Effective mass along ∇x from the ground state's density, in a body-centred tetragonal lattice with space group I4₁cd

In the infinite continuum, H = −∇² + (∇²√ρ)/√ρ has ground state √ρ, where

ρ = 1 − 0.7 C₁ + 0.6 C₂
C₁ = cos x cos y cos 2z
C₂ = sin 2x sin y sin z + sin x sin 2y cos z

The coordinates are the phases of the reciprocal basis vectors, in which ∇² = ∂x² + ∂y² + 0.75∂z². For small k along ∇x the lowest band is φ|k|². Bound φ = m/m*, which is also a mean-field condensate's superfluid fraction at this density.

Bounds and percentage ranges are rounded outwards (lower limits down, upper ones up). Percentages come from the printed numbers.

For periodic u, the state √ρ exp(iκ(x + u)) has energy κ²J, where J = ⟨ρ|∇(x + u)|²⟩ is a mean over the cell. The best u is exact to order κ², so φ = min J. Subdividing the cell proves 0.16 ≤ ρ ≤ 1.84, so φ ≥ 0.16. By Cauchy–Schwarz, any conserved current also gives a lower bound. A uniform one gives φ ≥ 1/⟨1/ρ⟩ ≥ 0.80, and straight streamlines (Leggett) the mean of each line's harmonic mean, φ ≥ 0.81. At fixed x, ρ averages to 1, so no u(x) improves on φ ≤ 1.

Any u has a residual r = ∇·ρ∇(x + u), and correcting it would lower J by exactly ⟨r (−∇·ρ∇)⁻¹ r⟩. Replacing ρ there by its extremes puts the minimum between J − R/0.16 and J − R/1.84, where R = ⟨r (−∇²)⁻¹ r⟩. These 30 waves are needed, with −∇²f = tf:

wave | t | mean square
f₁ = sin x cos y cos 2z | 5 | 1/8
f₂ = cos 2x sin y sin z | 5.75 | 1/8
f₃ = cos x sin 2y cos z | 5.75 | 1/8
f₄ = sin y cos z | 1.75 | 1/4
f₅ = sin 2x | 4 | 1/2
f₆ = sin x cos y sin 2z | 5 | 1/8
f₇ = cos 2x sin y cos z | 5.75 | 1/8
f₈ = cos x sin 2y sin z | 5.75 | 1/8
f₉ = sin 2x cos 2z | 7 | 1/4
f₁₀ = sin y cos 3z | 7.75 | 1/4
f₁₁ = sin 2x cos 2y | 8 | 1/4
f₁₂ = sin 3y cos z | 9.75 | 1/4
f₁₃ = cos 2x sin y cos 3z | 11.75 | 1/8
f₁₄ = cos x sin 2y sin 3z | 11.75 | 1/8
f₁₅ = sin 3x cos y sin 2z | 13 | 1/8
f₁₆ = sin x cos 3y sin 2z | 13 | 1/8
f₁₇ = cos 3x sin 2y sin z | 13.75 | 1/8
f₁₈ = cos 2x sin 3y cos z | 13.75 | 1/8
f₁₉ = sin 3y cos 3z | 15.75 | 1/4
f₂₀ = sin 4x | 16 | 1/2
f₂₁ = sin 2x cos 4z | 16 | 1/4
f₂₂ = sin 4x cos 2z | 19 | 1/4
f₂₃ = cos 3x sin 2y sin 3z | 19.75 | 1/8
f₂₄ = cos 2x sin 3y cos 3z | 19.75 | 1/8
f₂₅ = sin 4x cos 2y | 20 | 1/4
f₂₆ = sin 2x cos 4y | 20 | 1/4
f₂₇ = sin 2x cos 2y cos 4z | 20 | 1/8
f₂₈ = sin 3x cos 3y sin 2z | 21 | 1/8
f₂₉ = sin 4x cos 2y cos 2z | 23 | 1/8
f₃₀ = sin 2x cos 4y cos 2z | 23 | 1/8

∇x·∇C₁ = −f₁ and ∇x·∇C₂ = 2 f₂ + f₃. So u = 0 has r = 0.7 f₁ + 1.2 f₂ + 0.6 f₃ and R = 0.7²×(1/8)/5 + 1.2²×(1/8)/5.75 + 0.6²×(1/8)/5.75 ≈ 0.05138, giving 0.678 ≤ φ ≤ 0.973, which gains nothing from below. Next vary u in f₁, f₂ and f₃.

−∇·(C₁∇f₁) = (1/4) f₅ + (1/2) f₁₁ + f₂₁ + (5/4) f₂₇
−∇·(C₂∇f₁) = (1/16) f₄ − (5/16) f₇ − (5/16) f₈ + (7/16) f₁₀ + (9/16) f₁₂ − (11/16) f₁₃ + (11/16) f₁₄ + (13/16) f₁₇ − (13/16) f₁₈ + (15/16) f₁₉ − (19/16) f₂₃ − (19/16) f₂₄
−∇·(C₁∇f₂) = −(13/32) f₈ + (25/32) f₁₄ − (29/32) f₁₇ + (41/32) f₂₃
−∇·(C₂∇f₂) = −(5/16) f₆ + (13/16) f₁₅ + (13/16) f₁₆ + f₂₀ − (19/16) f₂₂ − (5/4) f₂₅ − (21/16) f₂₈ + (23/16) f₂₉
−∇·(C₁∇f₃) = (5/32) f₄ + (13/32) f₇ + (17/32) f₁₀ + (21/32) f₁₂ + (25/32) f₁₃ + (29/32) f₁₈ + (33/32) f₁₉ + (41/32) f₂₄
−∇·(C₂∇f₃) = (1/4) f₅ + (5/16) f₆ + (7/16) f₉ + (13/16) f₁₅ − (13/16) f₁₆ − (5/4) f₂₆ − (21/16) f₂₈ − (23/16) f₃₀

With coefficients c₁, c₂ and c₃, J = 1 − 0.175 c₁ − 0.3 c₂ − 0.15 c₃ + 0.625 c₁² + 0.71875 c₂² + 0.71875 c₃². Near its minimum, u = 0.14 f₁ + 0.21 f₂ + 0.1 f₃ has J ≈ 0.9486 and
r = −0.0075 f₂ + 0.025 f₃ + 0.0056875 f₄ + 0.0095 f₅ + 0.020625 f₆ + 0.0546875 f₇ − 0.03346875 f₈ − 0.02625 f₉ + 0.0004375 f₁₀ + 0.049 f₁₁ − 0.0013125 f₁₂ + 0.1124375 f₁₃ + 0.05709375 f₁₄ − 0.151125 f₁₅ − 0.053625 f₁₆ − 0.20146875 f₁₇ + 0.1316875 f₁₈ − 0.0065625 f₁₉ − 0.126 f₂₀ + 0.098 f₂₁ + 0.149625 f₂₂ + 0.28809375 f₂₃ + 0.1894375 f₂₄ + 0.1575 f₂₅ + 0.075 f₂₆ + 0.1225 f₂₇ + 0.244125 f₂₈ − 0.181125 f₂₉ + 0.08625 f₃₀.
Then R ≈ 0.00392 (its largest parts being 13% from f₂₃, 13% from f₂₀ and 9.4% from f₁₇), so 0.924 ≤ φ ≤ 0.947. The best u has the symmetry of ∇x·∇ρ, and all such waves up to a cutoff give:

symmetrized waves in u | J ≤ | φ ≥ | φ ≤ | width/(1 − φ) | time
10 with t ≤ 5.75 | 0.949 | 0.924 | 0.947 | 41% | 1 ms
25 with t ≤ 11.75 | 0.949 | 0.925 | 0.947 | 39% | 0.8 ms
57 with t ≤ 20 | 0.9450 | 0.9384 | 0.9445 | 11% | 1 ms
130 with t ≤ 35.75 | 0.9440 | 0.9421 | 0.9439 | 3.2% | 6 ms
294 with t ≤ 61.75 | 0.94364 | 0.94339 | 0.94362 | 0.41% | 9 ms
442 with t ≤ 81.75 | 0.943599 | 0.943526 | 0.943592 | 0.12% | 22 ms

So 1.059780 ≤ m*/m ≤ 1.059855. Second order in ρ − 1 gives 1 − 0.05138, which is provably too high, by 8.9% to 9.1% of 1 − φ. Along ∇z, φ lies in [0.9466, 0.9467], so that direction is lighter.

Changing the modulation gives:

ρ | second order | certified φ
1 − 0.35 C₁ + 0.3 C₂ | 0.9872 | [0.9868, 0.9869]
1 + 0.6 C₂ | 0.9609 | [0.9584, 0.9585]
1 − 0.7 C₁ | 0.9878 | [0.9872, 0.9873]